When does the finite-range well r⁶(1 − r³) first bind in the d wave? Pointwise and averaged bounds

Take H = −∇² − g v(r) (ħ = 1, mass ½) in the continuum in three dimensions, with v(r) = r⁶(1 − r³) for r < 1 and v = 0 beyond. Bound states with ℓ = 2 appear at g = g₁, g₂, …. Write the radial function at zero energy as r²f, and bound g₁ by iterating from f₀ = 1 − 5r²/7. Compare the start 1 − 5r⁴/9, and the case of ℓ = 3.

Bounds are rounded outwards (lower ones down, upper ones up), and Temple's parameter ρ is rounded down. Errors and gaps come from the printed numbers.

Let h = Gf be the bounded solution of −h″ − 6h′/r = v f on r ≤ 1 with h′(1) = −5h(1), which joins on to the radial function 1/r³ outside. G has a positive kernel and eigenvalues 1/gⱼ, so g₁ lies between the extremes of f/Gf for any positive f (Collatz–Wielandt). Put fₙ₊₁ = Gfₙ.

v f₀ = r⁶ − 5r⁸/7 − r⁹ + 5r¹¹/7
f₁ = 141/40040 − r⁸/104 + r¹⁰/210 + r¹¹/176 − 5r¹³/1638
f₀/f₁ has an interior minimum just above 198.1 at r ≈ 0.80, and has its maximum 1/(141/40040) = 40040/141 ≈ 283.97 at r = 0.
v f₁ = 141r⁶/40040 − 141r⁹/40040 − r¹⁴/104 + r¹⁶/210 + 35r¹⁷/2288 − 32r¹⁹/4095 − r²⁰/176 + 5r²²/1638
f₂ = 16039/937256320 − 141r⁸/4164160 + 141r¹¹/7047040 + r¹⁶/34944 − r¹⁸/86940 − 35r¹⁹/1043328 + 16r²¹/1117935 + r²²/104544 − 5r²⁴/1140048
f₁/f₂ has an interior minimum just above 203.72 at r ≈ 0.78, and has its maximum (141/40040)/(16039/937256320) = 3300528/16039 ≈ 205.78 at r = 0.

G is symmetric, so aᵢ₊ⱼ = ∫₀¹ r⁶ v fᵢ fⱼ dr depends only on i + j, and each aₖ/aₖ₊₁ is a Rayleigh quotient above g₁.
a₀ = 1/13 − 2/21 − 1/16 + 25/833 + 5/63 − 5/196 = 4759/1559376 ≈ 0.003051862
a₁ ≈ 0.000014922922, a₀/a₁ ≈ 204.5083
a₂ ≈ 7.3041957×10⁻⁸, a₁/a₂ ≈ 204.3062
a₃ ≈ 3.5753735×10⁻¹⁰, a₂/a₃ ≈ 204.2918
a₄ ≈ 1.7501406×10⁻¹², a₃/a₄ ≈ 204.2906

Temple's inequality needs a number ρ ≤ g₂. Here Tr G = ∫₀¹ r v dr/5 = 3/440 ≈ 0.0068182, so g₁ ≤ a₁/a₂ ≤ 204.4 gives g₂ ≥ 1/(3/440 − 1/204.4) ≥ 519. With ρ = 519, g₁ ≥ (ρaₖ₊₁ − aₖ)/(ρaₖ₊₂ − aₖ₊₁) if the numerator is positive, and k = 0 gives about 0.00469313/0.0000229859. The row for fₙ gives the extremes of fₙ₋₁/fₙ, and then Temple's lower and Rayleigh's upper bound from the unrounded moments up to a₂ₙ, each pair with its relative gap.

iterate | least ratio | greatest | gap/g₁ | Temple | Rayleigh | gap/g₁
f₁ | 198.1 | 284 | 42% | 204.17 | 204.307 | 0.067%
f₂ | 203.72 | 205.8 | 1.0% | 204.28987 | 204.29064 | 0.00038%

A validated node count gives 204.290504 < g₁ < 204.290505, and g₂ ≈ 1183. Measured from the middle of that interval, the last step divided the least ratio's error by 11 and Rayleigh's by 120. Knowing g₂ ≥ 1182 would raise Temple's bound at f₂ to 204.29039, and cut its error from 0.00031% to 0.000056%.

Starting instead from f₀ = 1 − 5r⁴/9:
v f₀ = r⁶ − r⁹ − 5r¹⁰/9 + 5r¹³/9
f₁ = 59/11880 − r⁸/104 + r¹¹/176 + 5r¹²/1836 − r¹⁵/540
f₀/f₁ has an interior minimum just above 190 at r ≈ 0.69, and has its maximum (4/9)/(101/53040) = 70720/303 ≈ 233.40 at r = 1. Then f₂ is found in the same way, but not written out.
a₀ = 1/13 − 1/16 − 10/153 + 1/18 + 25/1701 − 25/1944 = 38833/6014736 ≈ 0.006456310
a₁ = 189103/6008052960 ≈ 0.00003147492, a₀/a₁ = 349108670/1701927 ≈ 205.1255
a₂ ≈ 1.539766×10⁻⁷, a₁/a₂ ≈ 204.4137
So a₁/a₂ gives g₁ ≤ 204.42, an error of 0.063% instead of 0.0081%, and f₁/f₂ lies between 200.7 and 207.2, a gap of 3.2% instead of 1.0%.

For ℓ = 3, the radial function is r³f, −h″ − 8h′/r = v f with h′(1) = −7h(1), and aᵢ₊ⱼ = ∫₀¹ r⁸ v fᵢ fⱼ dr. From f₀ = 1 − 7r²/9:
v f₀ = r⁶ − 7r⁸/9 − r⁹ + 7r¹¹/9
f₁ = 277/120120 − r⁸/120 + 7r¹⁰/1530 + r¹¹/198 − 7r¹³/2340
f₀/f₁ has an interior minimum just above 299 at r ≈ 0.77, and has its maximum 1/(277/120120) = 120120/277 ≈ 433.65 at r = 0. Then f₂ is found in the same way, but not written out.
a₀ = 1/15 − 14/153 − 1/18 + 49/1539 + 7/90 − 49/1782 = 1657/959310 ≈ 0.001727283
a₁ ≈ 5.4266264×10⁻⁶, a₀/a₁ ≈ 318.2978
a₂ ≈ 1.7100438×10⁻⁸, a₁/a₂ ≈ 317.3384
a₃ ≈ 5.3911412×10⁻¹¹, a₂/a₃ ≈ 317.1951
a₄ ≈ 1.6997688×10⁻¹³, a₃/a₄ ≈ 317.1691
Tr G = 3/616 ≈ 0.0048701 and g₁ ≤ a₁/a₂ ≤ 317.4 allow ρ = 581. Temple's quotient at f₂ is about (1.42221×10⁻⁸)/(4.48452×10⁻¹¹), so the moments give 317.137 ≤ g₁ ≤ 317.1691, while f₁/f₂ lies between 313.3 and 322.4. These gaps are 0.010% and 2.9% of the node count's g₁ ≈ 317.16.